LiH₃⁵⁺ as a flat trigonal pyramid: a lower bound from the local energy, built term by term

An electron moves around these fixed nuclei, with positions (x, y, z) in bohr:
  1: charge 3 at (0, 0, 0.06)
  2: charge 1 at (1.29, 0, −0.5)
  3: charge 1 at (−0.64, 1.12, −0.5)
  4: charge 1 at (−0.64, −1.12, −0.5)
E is the ground-state energy. In atomic units, without the constant repulsion between the nuclei, H = −∇²/2 + V, where V is the sum over the nuclei of −(charge)/(distance from the nucleus). Write Δ for ∇².
A variational calculation with many Gaussians gives E ≈ −6.643 (computed). The task is to prove a lower bound without a basis set.

Terms that are alike share a coefficient, and are written as sums:
  Σ is over all the nuclei
  Σ_A is over nucleus 1
  Σ_B is over nuclei 2, 3 and 4
  Σ_K is over the pairs (1, 2), (1, 3) and (1, 4), 1.4 apart
Inside a sum, a is the electron's distance from the first nucleus and b from the second. So |∇a| = 1 and Δa = 2/a, and c = ∇a·∇b is the cosine of the angle between the directions to the two nuclei. Also r² = x² + y² + z².

The local energy of φ = exp(−S) is
  W = Hφ/φ = V + ΔS/2 − |∇S|²/2.
For any state ψ, integration by parts gives ⟨ψ|H − W|ψ⟩ = ∫|∇ψ − ψ∇φ/φ|²/2 ≥ 0, so E ≥ inf W (Barta's inequality). Here S must be finite inside the region. It may have cusps, but no kink across a surface, which would add a delta function to W. W is concave in the coefficients of S, so optimizing them is a convex problem with one constraint for each configuration, and only a few constraints are active. Adding a multiple of f to S changes W at the rate Δf/2 − ∇S·∇f. It can raise the best bound by at most its coefficient times the sum of these rates, weighted by the active constraints' Lagrange multipliers. Limits are for ε → 0⁺. Where W diverges, the constraint is that its leading coefficient is not negative, and the rates are those of that coefficient. The rates use the printed coefficients. Multipliers and optimized values are only computed. The multipliers add up to 1, apart from those where W diverges, and negligible ones are left out. “Proved” means that W ≥ the bound was verified for all configurations by interval arithmetic on boxes, with 1/r as a coordinate far away, and with each pole bounded through its coefficient. Proved bounds are rounded down, and the gaps and their percentages come from the bounds and E as printed.

Start with S = α Σ_A(a) + β Σ_B(a), a product of orbitals on all the nuclei. W's poles at the nuclei must not be negative, so α ≥ 3 and β ≥ 1. But far away all the ∇a are parallel, so |∇S|² tends to at least 36, and the best bound is only −18. S needs each cusp only near its own nucleus.

Each new term comes from a scan of simple ones, with additive constants sized from the variational calculation. Every candidate in turn is added, with all the coefficients roughly optimized, and one is picked by how close its bound comes to the computed E, with a penalty for a long formula. The other candidates shown are sampled afterwards, favouring those that gain, but leaving out any that beat it or nearly tie. Pairs of the candidates shown are tried too, though some may be skipped. A pair is kept only if it looks clearly better than those tried that include the term picked and have no tiny coefficient. The search also tries dropping a term that it added earlier, or changing any additive constant in it. These tries are reported only when they are adopted.

Round 1. About 150 candidates are tried for a term γf, including these:
  f = Σ_K((a − b)²), Δf = Σ_K(12 − 4a/b − 4b/a − 4c).
  f = Σ_A(a²/(1 + a)), Δf = Σ_A(6/(1 + a) − 6a/(1 + a)² + 2a²/(1 + a)³).
  f = z/(0.05 + r²)², Δf = 24r²z/(0.05 + r²)⁴ − 20z/(0.05 + r²)³.
  f = Σ_K(ln(0.5 + ab)), Δf = Σ_K(2a/(b(0.5 + ab)) + 2b/(a(0.5 + ab)) + 2c/(0.5 + ab) − a²/(0.5 + ab)² − b²/(0.5 + ab)² − 2abc/(0.5 + ab)²).
  f = ln(0.03 Σ_A(exp(−1.5a)) + Σ_B(exp(−1.5a))).
  f = ln(30 Σ_A(exp(−1.5a)) + Σ_B(exp(−1.5a))).
With all the coefficients optimized again:
  f | best γ | bound
  Σ_K((a − b)²) | −0.17 | −7.31
  Σ_A(a²/(1 + a)) | −1.6 | −11.32
  z/(0.05 + r²)² | no gain (meaning under about 1% of what is left to gain)
  Σ_K(ln(0.5 + ab)) | 0.38 | −7.92
  ln(0.03 Σ_A(exp(−1.5a)) + Σ_B(exp(−1.5a))) | −0.93 | −7.61
  ln(30 Σ_A(exp(−1.5a)) + Σ_B(exp(−1.5a))) | −3.0 | −6.73
Keep ln(30 Σ_A(exp(−1.5a)) + Σ_B(exp(−1.5a))), so that S = α Σ_A(a) + β Σ_B(a) + γ ln(30 Σ_A(exp(−1.5a)) + Σ_B(exp(−1.5a))).
With γ = −3, β = 0.05 and α = −1.43, E ≥ −6.734 is proved, which leaves a gap of 0.091 to the computed E.
At the optimum, the active constraints are:
  (1) (0.03, 0, −0.63), 0.69 from nucleus 1: multiplier 0.63
  (2) (0, 0, 0.24), 0.18 from nucleus 1: multiplier 0.37
  (3) (1.29 + ε, 0, −0.5), on nucleus 2: εW → β − 0.319γ − 1 (to three digits), multiplier 0.027

Round 2. About 140 candidates are tried for a term δf, including these:
  f = z/(0.5 + r²)², Δf = 24r²z/(0.5 + r²)⁴ − 20z/(0.5 + r²)³.
  f = z/√(0.05 + r²), Δf = 3r²z/((0.05 + r²)²√(0.05 + r²)) − 5z/((0.05 + r²)√(0.05 + r²)).
  f = Σ_K(a/(0.1 + b)), Δf = Σ_K(2/(a(0.1 + b)) − 2a/(b(0.1 + b)²) − 2c/(0.1 + b)² + 2a/(0.1 + b)³).
  f = Σ_K(a/(1 + b)), Δf = Σ_K(2/(a(1 + b)) − 2a/(b(1 + b)²) − 2c/(1 + b)² + 2a/(1 + b)³).
With all the coefficients optimized again:
  f | rates at (1), (2), (3) | weighted sum | best δ | bound
  z/(0.5 + r²)² | 1.3, −18, 0 | −5.8 | −0.0069 | −6.695
  z/√(0.05 + r²) | 2.9, −16, 0 | −4.1 | −0.0092 | −6.706
  Σ_K(a/(0.1 + b)) | −3.1, 4.3, −140 | −4.1 | −0.047 | −6.723
  Σ_K(a/(1 + b)) | −2.0, 2.8, −1.4 | −0.26 | −0.24 | −6.688
Keep Σ_K(a/(1 + b)), so that S = α Σ_A(a) + β Σ_B(a) + γ ln(30 Σ_A(exp(−1.5a)) + Σ_B(exp(−1.5a))) + δ Σ_K(a/(1 + b)).
With δ = −0.24, γ = −3.3, β = 0.04 and α = −1.588, E ≥ −6.69 is proved, which leaves a gap of 0.047.
At the optimum, the active constraints are:
  (1) (0, 0, −0.56), 0.62 from nucleus 1: multiplier 0.65
  (2) (0, 0, 0.21), 0.15 from nucleus 1: multiplier 0.29
  (3) (2.2, 0, −0.71), 0.93 from nucleus 2: multiplier 0.06

Round 3. About 140 candidates are tried for a term ηf, including these:
  f = ln(0.2 Σ_A(exp(−4a)) + Σ_B(exp(−4a))).
  f = ln(0.05 + r²), Δf = 6/(0.05 + r²) − 4r²/(0.05 + r²)².
  f = ln(Σ(1/(2 + a))), for which, with m for the sum, ∇m = Σ((−1/(2 + a)²)∇a), Δm = Σ(2/(2 + a)³ − 2/(a(2 + a)²)) and Δf = Δm/m − |∇m|²/m².
  f = Σ_K(a/(a + b)), Δf = Σ_K(2/(a(a + b)) − 2(2 + c)/(a + b)² − 2a/(b(a + b)²) + 4a(1 + c)/(a + b)³).
  f = Σ_B(a²/(1 + a)), Δf = Σ_B(6/(1 + a) − 6a/(1 + a)² + 2a²/(1 + a)³).
  f = Σ_A(a²/(1 + a)).
With all the coefficients optimized again:
  f | rates at (1), (2), (3) | weighted sum | best η | bound
  ln(0.2 Σ_A(exp(−4a)) + Σ_B(exp(−4a))) | 7.1, −12, 9.4 | 1.7 | 0.011 | −6.673
  ln(0.05 + r²) | −5.4, 8.1, −2.8 | −1.3 | −0.0016 | −6.686
  ln(Σ(1/(2 + a))) | 0.11, −0.33, 0.71 | 0.018 | 0.19 | −6.685
  Σ_K(a/(a + b)) | −1.98, 4.74, 0.133 | 0.096 | no gain
  Σ_B(a²/(1 + a)) | 1.8, −1.9, −6.8 | 0.21 | 0.11 | −6.669
  Σ_A(a²/(1 + a)) | −0.556, 1.53, −2.70 | −0.080 | no gain
Keep Σ_B(a²/(1 + a)), so that S = α Σ_A(a) + β Σ_B(a) + γ ln(30 Σ_A(exp(−1.5a)) + Σ_B(exp(−1.5a))) + δ Σ_K(a/(1 + b)) + η Σ_B(a²/(1 + a)).
With η = 0.11, δ = −0.22, γ = −3.2, β = −0.0503 and α = −1.464, E ≥ −6.671 is proved, which leaves a gap of 0.028.
At the optimum, the active constraints are:
  (1) (0.41, 0, −0.17), 0.47 from nucleus 1: multiplier 0.47
  (2) (0, 0, 0.25), 0.19 from nucleus 1: multiplier 0.33
  (3) (0.01, 0, −0.58), 0.64 from nucleus 1: multiplier 0.14
  (4) (2.32, 0, −0.7), 1.0 from nucleus 2: multiplier 0.06

Round 4. About 130 candidates are tried for a term ζf, including these:
  f = ln(Σ(1/(0.3 + a²))), for which, with m for the sum, ∇m = Σ((−2a/(0.3 + a²)²)∇a), Δm = Σ(8a²/(0.3 + a²)³ − 6/(0.3 + a²)²) and Δf = Δm/m − |∇m|²/m².
  f = ln(Σ(1/(1 + a²))), for which, with m for the sum, ∇m = Σ((−2a/(1 + a²)²)∇a), Δm = Σ(8a²/(1 + a²)³ − 6/(1 + a²)²) and Δf = Δm/m − |∇m|²/m².
  f = Σ_K(a/(a + b)).
  f = ln(Σ(exp(−4a))), for which, with m for the sum, ∇m = Σ((−4 exp(−4a))∇a), Δm = Σ((16 − 8/a) exp(−4a)) and Δf = Δm/m − |∇m|²/m².
  f = z/√(0.05 + r²).
  f = z/(0.2 + r²), Δf = 8r²z/(0.2 + r²)³ − 10z/(0.2 + r²)².
With all the coefficients optimized again:
  f | rates at (1), (2), (3), (4) | weighted sum | best ζ | bound
  ln(Σ(1/(0.3 + a²))) | 0.48, −2.8, 1.9, 3.5 | −0.22 | −0.0054 | −6.6677
  ln(Σ(1/(1 + a²))) | −0.45, −0.24, 0.43, 2.3 | −0.093 | −0.022 | −6.6677
  Σ_K(a/(a + b)) | −2.0, 2.4, −2.0, 0.12 | −0.42 | −0.010 | −6.6653
  ln(Σ(exp(−4a))) | 4.3, −8.3, 6.4, 9.9 | 0.77 | 0.011 | −6.6620
  z/√(0.05 + r²) | 2.7, −15, 3.5, 0.0046 | −3.2 | −0.0031 | −6.6610
  z/(0.2 + r²) | 3.9, −21, 3.6, −0.15 | −4.6 | −0.0025 | −6.6605
Keep z/(0.2 + r²), so that S = α Σ_A(a) + β Σ_B(a) + γ ln(30 Σ_A(exp(−1.5a)) + Σ_B(exp(−1.5a))) + δ Σ_K(a/(1 + b)) + η Σ_B(a²/(1 + a)) + ζz/(0.2 + r²).
With ζ = −0.0025, η = 0.12, δ = −0.186, γ = −3.04, β = −0.0481 and α = −1.273, E ≥ −6.6613 is proved, which leaves a gap of 0.018.
At the optimum, the active constraints are:
  (1) (0.334, 0, −0.319), 0.51 from nucleus 1: multiplier 0.6
  (2) (−0.01, 0, 0.46), 0.40 from nucleus 1: multiplier 0.33
  (3) (2.13, 0, −0.61), 0.85 from nucleus 2: multiplier 0.04
  (4) (0, 0, 0.095), 0.035 from nucleus 1: multiplier 0.03

Round 5. About 130 candidates are tried for a term κf, including these:
  f = ln(Σ(exp(−4a))).
  f = z/√(0.2 + r²), Δf = 3r²z/((0.2 + r²)²√(0.2 + r²)) − 5z/((0.2 + r²)√(0.2 + r²)).
  f = ln(2 Σ_A(exp(−2.5a)) + Σ_B(exp(−2.5a))).
  f = Σ_A(ln(0.05 + a²)), Δf = Σ_A(6/(0.05 + a²) − 4a²/(0.05 + a²)²).
  f = ln(0.05 + r²).
  f = Σ_K(a/(0.5 + b)), Δf = Σ_K(2/(a(0.5 + b)) − 2a/(b(0.5 + b)²) − 2c/(0.5 + b)² + 2a/(0.5 + b)³).
  f = z/√(0.5 + r²), Δf = 3r²z/((0.5 + r²)²√(0.5 + r²)) − 5z/((0.5 + r²)√(0.5 + r²)).
The rates are left out, because not all their weighted sums are reliable.
With all the coefficients optimized again:
  f | best κ | bound
  ln(Σ(exp(−4a))) | 0.0064 | −6.6566
  z/√(0.2 + r²) | 0.0024 | −6.6602
  ln(2 Σ_A(exp(−2.5a)) + Σ_B(exp(−2.5a))) | 0.045 | −6.6558
  Σ_A(ln(0.05 + a²)) | −0.0014 | −6.6589
  ln(0.05 + r²) | −0.0016 | −6.6572
  Σ_K(a/(0.5 + b)) | 0.052 | −6.6591
  z/√(0.5 + r²) | 0.0024 | −6.6602
Keep ln(2 Σ_A(exp(−2.5a)) + Σ_B(exp(−2.5a))), so that S = α Σ_A(a) + β Σ_B(a) + γ ln(30 Σ_A(exp(−1.5a)) + Σ_B(exp(−1.5a))) + δ Σ_K(a/(1 + b)) + η Σ_B(a²/(1 + a)) + ζz/(0.2 + r²) + κ ln(2 Σ_A(exp(−2.5a)) + Σ_B(exp(−2.5a))).
With κ = 0.045, ζ = −0.0017, η = 0.12, δ = −0.204, γ = −3.61, β = −0.054 and α = −1.9868, E ≥ −6.6564 is proved, which leaves a gap of 0.013.
At the optimum, the active constraints are:
  (1) (0, 0, −0.31), 0.37 from nucleus 1: multiplier 0.33
  (2) (0, 0, 0.36), 0.30 from nucleus 1: multiplier 0.31
  (3) (0.61, 0, −0.22), 0.67 from nucleus 1: multiplier 0.16
  (4) (0.5, 0, −0.21), 0.57 from nucleus 1: multiplier 0.07
  (5) (0, 0, 0.16), 0.10 from nucleus 1: multiplier 0.07
  (6) (2.28, 0, −0.15), 1.1 from nucleus 2: multiplier 0.06

Round 6. About 120 candidates are tried for a term νf, including these:
  f = z/(0.05 + r²)².
  f = z/(0.2 + r²)², Δf = 24r²z/(0.2 + r²)⁴ − 20z/(0.2 + r²)³.
  f = Σ_K(a/(a + b)).
  f = z²/(0.05 + r²), Δf = 2/(0.05 + r²) − 14z²/(0.05 + r²)² + 8r²z²/(0.05 + r²)³.
  f = 1/Σ(a), for which, with m for the sum, ∇m = Σ((1)∇a), Δm = Σ(2/a) and Δf = 2|∇m|²/m³ − Δm/m².
With all the coefficients optimized again:
  f | rates at (1), (2), (3), (4), (5), (6) | weighted sum | best ν | bound
  z/(0.05 + r²)² | −12, 100, −12, −22, −2000, −0.039 | −120 | −0.0000026 | −6.6557
  z/(0.2 + r²)² | 63, −37, −2.1, −0.45, −150, −0.035 | −1.5 | no gain
  Σ_K(a/(a + b)) | −1.2, −0.36, −2.6, −2.4, 11, 0.056 | −0.32 | −0.0045 | −6.6547
  z²/(0.05 + r²) | −17, −14, 1.1, 1.1, −21, 0.21 | −11 | −0.00060 | −6.6519
  1/Σ(a) | −0.180, 0.184, −0.00705, −0.0308, −0.177, 0.132 | −0.010 | −0.26 | −6.6545
Keep z²/(0.05 + r²), so that S = α Σ_A(a) + β Σ_B(a) + γ ln(30 Σ_A(exp(−1.5a)) + Σ_B(exp(−1.5a))) + δ Σ_K(a/(1 + b)) + η Σ_B(a²/(1 + a)) + ζz/(0.2 + r²) + κ ln(2 Σ_A(exp(−2.5a)) + Σ_B(exp(−2.5a))) + νz²/(0.05 + r²).
With ν = −0.0006, κ = 0.047, ζ = −0.002, η = 0.09, δ = −0.196, γ = −3.533, β = −0.027 and α = −1.878, E ≥ −6.6524 is proved, which leaves a gap of 0.0094.

In all, S = −1.878 Σ_A(a) − 0.027 Σ_B(a) − 3.533 ln(30 Σ_A(exp(−1.5a)) + Σ_B(exp(−1.5a))) − 0.196 Σ_K(a/(1 + b)) + 0.09 Σ_B(a²/(1 + a)) − 0.002z/(0.2 + r²) + 0.047 ln(2 Σ_A(exp(−2.5a)) + Σ_B(exp(−2.5a))) − 0.0006z²/(0.05 + r²)
gives E ≥ −6.6524. The gap is 0.14% of the binding energy, −E.